Freezing one spin at a time: a lower bound for a 12-site piece of the triangular lattice in the Hubbard model

The sites, with one orbital each, lie on a triangular grid:

   1   2   3
 4       5   6
   7   8       9
    10  11  12

The 17 nearest-neighbour bonds are 1–2–3, 5–6, 7–8, 10–11–12, 1–4, 2–5, 3–5, 3–6, 4–7, 5–8, 6–9, 7–10, 8–10, 8–11 and 9–12. The Hamiltonian is H = −t Σ hᵢⱼ + U Σ nᵢ↑nᵢ↓, where hᵢⱼ = Σσ (c†ᵢσ cⱼσ + h.c.) hops along a bond. Here t = 1 and U = 4, so energies are in units of t.

We bound E₀, the lowest energy of this finite lattice model with 14 electrons, from below using only 12×12 matrices.

Bounds are rounded outwards (lower ones down, upper ones up), unless marked “about”. Gaps and percentages come from the printed numbers.

The one-electron levels are −3.097, −2.432, −1.618, −1.117, −0.618, 0.509, 0.580, 0.618, 1.521, 1.618, 1.704 and 2.332, so 14 free electrons close a shell below a gap of 0.038. Minimizing the one-body part and the interaction separately gives about −7.59. From above, the best determinant found, which breaks spin symmetry with |n↑ − n↓| up to 0.73, gives −0.791 and a Lanczos vector of spin 0 over 627,264 determinants gives E₀ ≤ −2.166, a correlation energy of 1.375.

Every multiplet has a state with seven electrons of each spin. Write H = H↑ + H↓, where H↑ has the up spins' one-body terms and half of the interaction. The down electrons don't move in H↑ (a Falicov–Kimball model), so its minimum is found by freezing them on seven sites, raising those by 2, and filling the lowest seven levels. H↓ has the same minimum. There are 792 patterns, in 208 symmetry classes, and all were bounded in interval arithmetic in <0.01 s. These are the lowest eight and the highest two. A bond is cut if just one of its ends holds a frozen electron.

frozen on | equivalent patterns | bonds cut | moving electrons there | energy ≥
{2, 3, 5, 6, 7, 8, 10} | 4 | 5 | 2.43 | −1.8056
{2, 3, 5, 7, 8, 9, 10} | 4 | 8 | 2.50 | −1.7889
{1, 3, 5, 6, 7, 8, 10} | 4 | 8 | 2.48 | −1.7477
{2, 3, 4, 5, 6, 7, 11} | 4 | 9 | 2.57 | −1.6787
{1, 2, 3, 5, 6, 7, 11} | 4 | 9 | 2.59 | −1.6481
{1, 2, 3, 5, 7, 8, 10} | 4 | 6 | 2.52 | −1.6393
{2, 3, 4, 5, 6, 9, 11} | 4 | 8 | 2.62 | −1.6292
{1, 2, 3, 4, 5, 6, 11} | 4 | 6 | 2.54 | −1.6202
{1, 2, 4, 6, 9, 10, 12} | 2 | 9 | 2.55 | −0.9383
{1, 2, 3, 4, 6, 9, 12} | 2 | 5 | 2.78 | −0.8913

With {2, 3, 5, 6, 7, 8, 10} frozen, the filled levels are −1.896, −1.364, −0.916, −0.504, 0.221, 1.079 and 1.574, and the next is 2.460. Before rounding, the filled levels add up to the table's first energy, so E₀ ≥ 2×(−1.8056) = −3.6112. That closes 73% of the distance from −7.59 to the upper bound and leaves 105% of the correlation energy.

Nothing yet makes the frozen and the moving electrons share one density, as the two spins do at Sᶻ = 0 in any multiplet. Adding Σ wᵢ(nᵢ↑ − nᵢ↓) to H↑ and subtracting it from H↓ leaves H unchanged, and keeps the halves mirror images. A moving electron now pays wᵢ and a frozen one −wᵢ. The table gives mean densities per spin and site for the pattern above, each rounded on its own, and tuned values of w, with w₁ = 0.

equivalent sites | frozen | moving | trial state | w
1, 4, 9, 12 | 0 | 0.91 | 0.56 | 0
2, 6, 7, 11 | 3/4 | 0.49 | 0.59 | −0.05
3, 10 | 1 | 0.33 | 0.61 | 0.01
5, 8 | 1 | 0.36 | 0.59 | −0.17

lowest patterns now | bonds cut | filled levels' sum ≥ | Σw over the pattern | energy ≥
{2, 3, 5, 7, 8, 9, 10} | 8 | −2.0377 | −0.42 | −1.6177
{2, 3, 4, 5, 6, 9, 11} | 8 | −1.9274 | −0.31 | −1.6174
{1, 2, 4, 8, 9, 10, 11} | 9 | −1.8685 | −0.26 | −1.6085
{2, 3, 4, 5, 7, 9, 10} | 10 | −1.8584 | −0.25 | −1.6084
{1, 3, 4, 8, 9, 10, 11} | 11 | −1.8044 | −0.2 | −1.6044
{1, 2, 3, 4, 5, 9, 10} | 9 | −1.7978 | −0.2 | −1.5978

So E₀ ≥ 2×(−1.6177) = −3.2354, and the gap shrinks by 26%, to 78% of the correlation energy. For other U and electron numbers N the same steps give:

U | N | a lowest pattern at w = 0 | bonds cut | E₀ ≥ | with tuned w | E₀ ≤ (determinant)
−4 | 14 | {2, 3, 4, 5, 7, 9, 11} | 12 | −36.518 | −36.452 | −34.061
0.5 | 14 | {1, 2, 5, 6, 7, 8, 11} | 10 | −13.760 | −13.719 | −13.554
2 | 14 | {2, 3, 5, 7, 8, 9, 10} | 8 | −8.933 | −8.800 | −7.610
8 | 14 | {2, 3, 5, 6, 7, 8, 10} | 5 | 5.351 | 6.199 | 9.447
16 | 14 | {2, 3, 5, 6, 7, 8, 10} | 5 | 21.933 | 22.993 | 26.107
4 | 8 | {2, 6, 7, 11} | 12 | −13.494 | −13.327 | −11.486
4 | 10 | {2, 3, 6, 8, 10} | 10 | −12.504 | −12.232 | −9.999
4 | 12 | {3, 4, 5, 8, 9, 10} | 12 | −9.485 | −9.447 | −6.800
4 | 16 | {1, 2, 3, 4, 5, 6, 7, 8} | 4 | 4.209 | 4.385 | 6.363
4 | 18 | {1, 2, 3, 4, 5, 6, 7, 8, 10} | 3 | 13.460 | 13.596 | 15.141
4 | 20 | {1, 2, 4, 5, 6, 7, 8, 9, 11, 12} | 6 | 24.134 | 24.326 | 24.805